Ising model on the trellis lattice: how to share the energy among clusters

The infinite trellis lattice has sites (0,0), (0,1), repeated with periods (2,0) and (1,2), with metric R² = x² + 3y². Each site has a spin σ = ±1, and H = Σ J σᵢσⱼ − Σ h σᵢ, counting each pair once, with couplings labelled by symmetry class.

class | R² | example | pairs per site
1 | 3 | (0,0) to (0,1) | 1/2
2 | 4 | (1,−1) to (0,0) | 1
2′ | 4 | (0,0) to (2,0) | 1
5 | 13 | (0,0) to (1,2) | 2

Bound the ground-state energy per site, E₀, for (J₁, J₂, J₂′, J₅, h) = (4, 2, 2, 4, 5), (10, 4, 4, 6, 13) and (5, 4, 3, 1, 9).

With spatial averages M = ⟨σ⟩ and C = ⟨σᵢσⱼ⟩, the energy per site is E = (1/2)J₁C₁ + J₂C₂ + J₂′C₂′ + 2J₅C₅ − hM. If a cluster's energy ε averages to E over its symmetry images, then E₀ ≥ min ε. Equal shares divide each coefficient by the number of such terms in the cluster. Optimized shares, from a linear program, move weight between terms that are congruent under the lattice's symmetries. Consistent marginals also allow differences of congruent products that are not in H, which average to zero too. Every bound is checked exactly on all states. The clusters need not be nested, and a site's letter also stands for its value.

sites | cluster | terms in M, C₁, C₂, C₂′, C₅ | states up to symmetry
4 | a (0,0), b (0,1), c (−1,2), d (1,2) | 4, 1, 2, 1, 2 | 12
6 | a (1,−1), b (0,0), c (2,0), d (0,1), e (2,1), f (1,2) | 6, 2, 4, 2, 4 | 24
8 | a (1,−2), b (1,−1), c (0,0), d (2,0), e (0,1), f (2,1), g (1,2), k (1,3) | 8, 4, 4, 2, 8 | 88
10 | a (−1,−1), b (1,−1), c (−2,0), d (0,0), e (2,0), f (−2,1), g (0,1), k (2,1), l (−1,2), m (1,2) | 10, 3, 8, 6, 8 | 288
12 | a (1,−2), b (−1,−1), c (1,−1), d (3,−1), e (0,0), f (2,0), g (0,1), k (2,1), l (−1,2), m (1,2), o (3,2), p (1,3) | 12, 4, 8, 6, 12 | 1120

The 4-site cluster can be checked by hand. The table below lists its states up to symmetry, with their sums of the terms in M, C₁, C₂, C₂′, C₅, and their energies.
For (4, 2, 2, 4, 5), equal shares for (M, C₁, C₂, C₂′, C₅) are (−5/4, 2, 1, 2, 4), which gives ε₁ ≥ −17/2. Adding (1/20)(c + d) + (21/20)b − (23/20)a, which averages to 0, gives ε₁′ ≥ −31/5.
For (10, 4, 4, 6, 13), equal shares are (−13/4, 5, 2, 4, 6), which gives ε₂ ≥ −31/2. Adding (21/20)(c + d) + (1/20)b − (43/20)a, which averages to 0, gives ε₂′ ≥ −56/5.
For (5, 4, 3, 1, 9), equal shares are (−9/4, 5/2, 2, 3, 1), which gives ε₃ ≥ −6. Adding (1/4)(c + d) − (1/4)b − (1/4)a, which averages to 0, gives ε₃′ ≥ −11/2.

abcd | sums of its terms | 4ε₁ | 5ε₁′ | 4ε₂ | 5ε₂′ | 4ε₃ | 2ε₃′
++++ | 4, 1, 2, 1, 2 | 36 | 45 | 48 | 60 | 10 | 5
+++− | 2, 1, 0, −1, 0 | −10 | −13 | −22 | −38 | −20 | −11
++−− | 0, 1, −2, 1, −2 | −24 | −31 | −28 | −56 | −2 | −3
+−++ | 2, −1, −2, 1, 2 | 14 | 7 | 2 | 2 | −24 | −11
+−+− | 0, −1, 0, −1, 0 | −16 | −31 | −36 | −56 | −22 | −11
+−−− | −2, −1, 2, 1, −2 | −14 | −29 | −10 | −34 | 28 | 13
−+++ | 2, −1, 2, 1, −2 | −34 | −31 | −62 | −56 | −8 | −3
−++− | 0, −1, 0, −1, 0 | −16 | −9 | −36 | −34 | −22 | −11
−+−− | −2, −1, −2, 1, 2 | 34 | 53 | 54 | 68 | 12 | 5
−−++ | 0, 1, −2, 1, −2 | −24 | −29 | −28 | −14 | −2 | 1
−−+− | −2, 1, 0, −1, 0 | 10 | 13 | 30 | 48 | 16 | 9
−−−− | −4, 1, 2, 1, 2 | 76 | 95 | 152 | 190 | 82 | 41

For (4, 2, 2, 4, 5), take σ = −1 only where x + y ≡ 0 mod 2 (4-site cell). Its moments (M, C₁, C₂, C₂′, C₅) are (0, −1, 1, 1, −1), so E₀ ≤ −6. The table gives a lowest state of each cluster under equal shares, and its lower bounds. Gaps, in brackets, are relative to the ordering energy (a uniformly random configuration’s energy minus this one’s), 6. An entry “same” repeats the bound to its left.

sites | lowest state | equal | optimized | marginals
4 | −+++ | −17/2 (42%) | −31/5 (3.3%) | same
6 | −++++− | −23/3 (28%) | −19/3 (5.6%) | same
8 | ++−−−−++ | −6 | same | same
10 | −−++++++−− | −7 (17%) | −31/5 (3.3%) | −6
12 | ++++−−−−++++ | −23/3 (28%) | −6 | same

So E₀ = −6. On 4 sites equal shares pick −+++, which, averaged over the cluster's symmetries, gives ⟨a⟩ = −1 but ⟨c⟩ = 1, although these are congruent. On 10 sites optimized shares still allow ++++−−−+−+ (4/5) and −−++++++−− (1/5), which give ⟨acd⟩ = −3/5 but ⟨abd⟩ = 1.

For (10, 4, 4, 6, 13), take σ = −1 only where 2x + 3y ≡ 0, 5 mod 6 (6-site cell). Its moments are (1/3, −1/3, 1/3, −1/3, −1/3), so E₀ ≤ −10. Gaps, in brackets, are relative to the ordering energy, 10.

sites | lowest state | equal | optimized | marginals
4 | −+++ | −31/2 (55%) | −56/5 (12%) | same
6 | ++−−++ | −40/3 (33%) | −38/3 (27%) | same
8 | +++−−+++ | −21/2 (5.0%) | −10 | same
10 | ++++−−−+−+ | −58/5 (16%) | −56/5 (12%) | −10
12 | ++−+−−+++++− | −14 (40%) | −10 | same

So E₀ = −10.

For (5, 4, 3, 1, 9), take σ = −1 only where 2x − y ≡ 0, 3 mod 8 (4-site cell). Its moments are (0, −1, 0, −1, 0), so E₀ ≤ −11/2. Gaps, in brackets, are relative to the ordering energy, 11/2. Consistent marginals gain nothing over optimized shares on these clusters.

sites | lowest state | equal | optimized
4 | +−++ | −6 (9.1%) | −11/2
6 | ++−−++ | −17/2 (55%) | −41/6 (24%)
8 | +++−−+++ | −15/2 (36%) | −11/2
10 | +++−+−+−++ | −71/10 (29%) | −11/2
12 | ++−++−−++−++ | −17/2 (55%) | −11/2

So E₀ = −11/2. On 4 sites equal shares pick +−++, which gives ⟨b⟩ = −1 but ⟨c⟩ = 1.

The linear programs for the two largest clusters took 0.1 s on 10 sites and 0.5 s on 12 sites.